Building the Kantorovich potential of five electrons on 9 sites of a simple cubic lattice

A finite lattice model has five electrons, at most two per site. The sites are A (0,0,0), B (0,1,0), C (1,1,0), D (1,0,1), E (0,1,1), F (1,1,1), G (0,2,1), H (1,0,2), J (0,1,2). The Coulomb pair energy 60/r is rounded to w = 60, 42, 35, 30, 27, 24 at squared distances r² = 1, 2, 3, 4, 5, 6. A pair on one site has w = 90. The mean occupations are ρ = A 0.7, B 0.45, C 0.4, D 0.7, E 0.55, F 0.45, G 0.35, H 0.8, J 0.6. A plan is a mixture of configurations (lists of occupied sites) with these means, and V is the least mean repulsion of any plan. No quantum state with these occupations has less.

The pair energies are
   A  B  C  D  E  F  G  H  J
A 90 60 42 42 42 35 27 27 27
B    90 60 35 60 42 42 24 30
C       90 42 42 60 35 27 27
D          90 42 60 27 60 35
E             90 60 60 35 60
F                90 42 42 42
G                   90 24 42
H                      90 42
J                         90

Given any potential u on the sites, call a configuration's repulsion minus its sum of u its net energy. If c is the lowest of the 882 net energies, averaging gives V ≥ c + Σ u_i ρ_i. Start from u = 0. The lowest configuration is ACGHJ, so V ≥ c = 42 + 27 + 27 + 27 + 35 + 27 + 27 + 24 + 42 + 42 = 320.

If every lowest configuration has at most k electrons in a set S, but ρ(S) > k, raising u on S by δ gains δ(ρ(S) − k), until a fuller configuration ties. Each step scans many sets for an S with a large gain. It lists the configurations that are lowest, then one that ties with them soonest and its present net energy. A site written twice counts double, and is raised by 2δ.
1. S = DEFH has ρ = 2.5 but gets 1 from ACGHJ. ACGHH has 2 there, at 350, so δ = 30. Now u = (0, 0, 0, 30, 30, 30, 0, 30, 0), c = 290, V ≥ 365.
2. S = ABCDEFJ has ρ = 3.85 but gets at most 3 from ACGHH, ACGHJ, AFGHH, AFGHJ. ABFHJ has 4 there, at 371 − 30 − 30 = 311, so δ = 21. Now u = (21, 21, 21, 51, 51, 51, 0, 30, 21), c = 227, V ≥ 382.85.
3. S = BCDEFGHJ has ρ = 4.3 but gets 4 from ABFHJ, ACDEH, ACDHJ, ACEHJ, ACFHJ, ACGHJ, AFGHJ. BCDHJ has 5 there, at 382 − 21 − 21 − 51 − 30 − 21 = 238, so δ = 11. Now u = (21, 32, 32, 62, 62, 62, 11, 41, 32), c = 183, V ≥ 386.15.
4. S = ABDEFG has ρ = 3.2 but gets at most 3 from ABFHJ, ACDEH, ACDHJ, ACEHJ, ACFHJ, ACGHJ, AFGHJ, BCDHJ, BDFHJ, BDGHJ, CDEHJ, CDGHJ. ADEGH has 4 there, at 386 − 21 − 62 − 62 − 11 − 41 = 189, so δ = 6. Now u = (27, 38, 32, 68, 68, 68, 17, 41, 32), c = 165, V ≥ 387.35.
5. S = EJ has ρ = 1.15 but gets at most 1 from ABFHJ, ACDEH, ADEGH, ADFGH, AFGHJ, BDFHJ, BDGHJ. ACEHJ has 2 there, at 371 − 27 − 32 − 68 − 41 − 32 = 171, so δ = 6. Now u = (27, 38, 32, 68, 74, 68, 17, 41, 38), c = 159, V ≥ 388.25.
6. S = BCEFG has ρ = 2.2 but gets 2 from ABFHJ, ACDEH, ACEHJ, ADEGH, AFGHJ, BDFHJ, BDGHJ, CDEHJ. CDEGH has 3 there, at 394 − 32 − 68 − 74 − 17 − 41 = 162, so δ = 3. Now u = (27, 41, 35, 68, 77, 71, 20, 41, 38), c = 153, V ≥ 388.85.
7. S = ABCDEFGJ has ρ = 4.2 but gets 4 from ABFHJ, ACDEH, ACEHJ, ADEGH, AFGHJ, BDFHJ, BDGHJ, CDEGH, CDEHJ. ADFGJ has 5 there, at 379 − 27 − 68 − 71 − 20 − 38 = 155, so δ = 2. Now u = (29, 43, 37, 70, 79, 73, 22, 41, 40), c = 145, V ≥ 389.25.
8. S = ABBCDEFG has ρ = 4.05 but gets at most 4 from ABFHJ, ACDEH, ACEHJ, ADEGH, ADFGJ, AFGHJ, BDFHJ, BDGHJ, CDEGH, CDEHJ. BDFGH has 5 there, at 398 − 43 − 70 − 73 − 22 − 41 = 149, so δ = 4. Now u = (33, 51, 41, 74, 83, 77, 26, 41, 40), c = 129, V ≥ 389.45.
9. S = EJ has ρ = 1.15 but gets at most 1 from ABFHJ, ACDEH, ADEGH, ADFGJ, BDFGH, BDFGJ, BDFHJ, BDGHJ, CDEGH. ACDEJ has 2 there, at 401 − 33 − 41 − 74 − 83 − 40 = 130, so δ = 1. Now u = (33, 51, 41, 74, 84, 77, 26, 41, 41), c = 128, V ≥ 389.6.

The lowest configurations can now be mixed into ρ, and such a plan attains the bound:
probability | configuration | repulsion | sum of u
0.3 | ABFHJ | 60 + 35 + 27 + 27 + 42 + 24 + 30 + 42 + 42 + 42 = 371 | 243
0.15 | ACDEJ | 42 + 42 + 42 + 27 + 42 + 42 + 27 + 42 + 35 + 60 = 401 | 273
0.15 | ADEGH | 42 + 42 + 27 + 27 + 42 + 27 + 60 + 60 + 35 + 24 = 386 | 258
0.15 | CDEGH | 42 + 42 + 35 + 27 + 42 + 27 + 60 + 60 + 35 + 24 = 394 | 266
0.1 | ACDEH | 42 + 42 + 42 + 27 + 42 + 42 + 27 + 42 + 60 + 35 = 401 | 273
0.1 | BDFHJ | 35 + 42 + 24 + 30 + 60 + 60 + 35 + 42 + 42 + 42 = 412 | 284
0.05 | BDFGJ | 35 + 42 + 42 + 30 + 60 + 27 + 35 + 42 + 42 + 42 = 397 | 269
Hence V = 0.3·371 + 0.15·401 + 0.15·386 + 0.15·394 + 0.1·401 + 0.1·412 + 0.05·397 = 389.6, which is 196.28 below the mean field, ½Σ_ij w_ij ρ_i ρ_j ≈ 585.88. Relative to that 196.28, the gap was 35% initially, 3.4% after step 2, 0.69% after step 5, 0.18% after step 7 and 0.076% after step 8.

Since c doesn't depend on ρ, the same u is a tangent bound for every other density:
charge moved | tangent bound | exact | an optimal plan
0.1 from C to J | 389.6 + 0.1·0 = 389.6 | 389.9 | 0.25 ADEGH + 0.2 ABFHJ + 0.2 BDFHJ + 0.15 ACDEJ + 0.1 ACEHJ + 0.05 BDFGJ + 0.05 CDEGH
0.3 from J to E | 389.6 + 0.3·43 = 402.5 | 405.15 | 0.25 ACDEH + 0.15 ACDEJ + 0.15 AEFGH + 0.15 BDEGH + 0.1 ABFHJ + 0.1 BDEFH + 0.05 ABEFH + 0.05 BDFGJ
0.35 from G to A | 389.6 + 0.35·7 = 392.05 | 396.4 | 0.35 ACDEH + 0.25 ABFHJ + 0.15 ABDFJ + 0.1 ADEHJ + 0.05 AAEFH + 0.05 ABDHJ + 0.05 ACDEJ
0.45 from H to E | 389.6 + 0.45·43 = 408.95 | 416.35 | 0.25 ACDEJ + 0.15 ACEEH + 0.15 BDFGJ + 0.1 ABDEJ + 0.1 AEFGH + 0.1 BDEFJ + 0.05 ABEFH + 0.05 ADEFG + 0.05 BDEGH